Onsager's bound for 8 ions in a quartic trap

8 classical point ions move in three dimensions, each of charge q = 1. A pair at distance r has the energy qq′/r, and the trap gives each particle ρ⁴/4 − ρ²/2, where ρ is its distance from the centre. Enclose the lowest energy E₀.

Bounds are rounded outwards (lower ones down, upper ones up). Gaps come from the printed bounds.

Onsager's idea is to smear each charge over a ball of radius a. By Newton's theorem that can only lower the repulsions, and it adds the self-energy 3q²/(5a). The result is a charged fluid, whose energy is convex in its density, so it can't lie below the fluid's equilibrium.

Averaging over the ball takes ρ² to ρ² + (3/5)a² and ρ⁴ to ρ⁴ + 2a²ρ² + (3/7)a⁴. With a = 0.75 (the best in a scan by steps of 0.01), a ball in the well W = ρ⁴/4 − 1.5625ρ²/2 thus has the true trap energy minus 0.22977. In equilibrium Gauss's law puts the charge y = ρ²W′ = ρ⁵ − 1.5625ρ³ within ρ, so the fluid runs from ρ = 1.25 to R = 1.7488, where y = 8. Its energy ∫ (y/ρ + W) dy is the rise of 0.694444ρ⁹ − 2.51116ρ⁷ + 2.19727ρ⁵ between them, which is 16.66 with the unrounded edges and coefficients. Correcting 8 trap energies, and removing 8 self-energies of 0.80000, gives E₀ ≥ 12.09. These other radii do worse:
a | coefficient of ρ²/2 | inner edge | outer edge | self-energy | lower bound
0.45 | −1.2025 | 1.097 | 1.691 | 1.3333 | 9.9
0.55 | −1.3025 | 1.141 | 1.707 | 1.0909 | 11.2
0.65 | −1.4225 | 1.193 | 1.726 | 0.9231 | 11.9
0.85 | −1.7225 | 1.312 | 1.775 | 0.7059 | 11.9
0.95 | −1.9025 | 1.379 | 1.806 | 0.6316 | 11.4
1.15 | −2.3225 | 1.524 | 1.879 | 0.5217 | 10.0

The best of 300 numerical descents gives 12.09 ≤ E₀ ≤ 13.90. Its particles lie at these ρ:
fluid | crystal | 2a | median distance to the nearest particle
1.25–1.75 | 8 at 1.39 | 1.50 | 1.62

No two balls overlap in it, so the whole gap is the smeared crystal's energy above the fluid's. Relative to the correlation energy, 7.940, by which the crystal undercuts the 21.84 of a fluid in the true trap, the gap is 23%.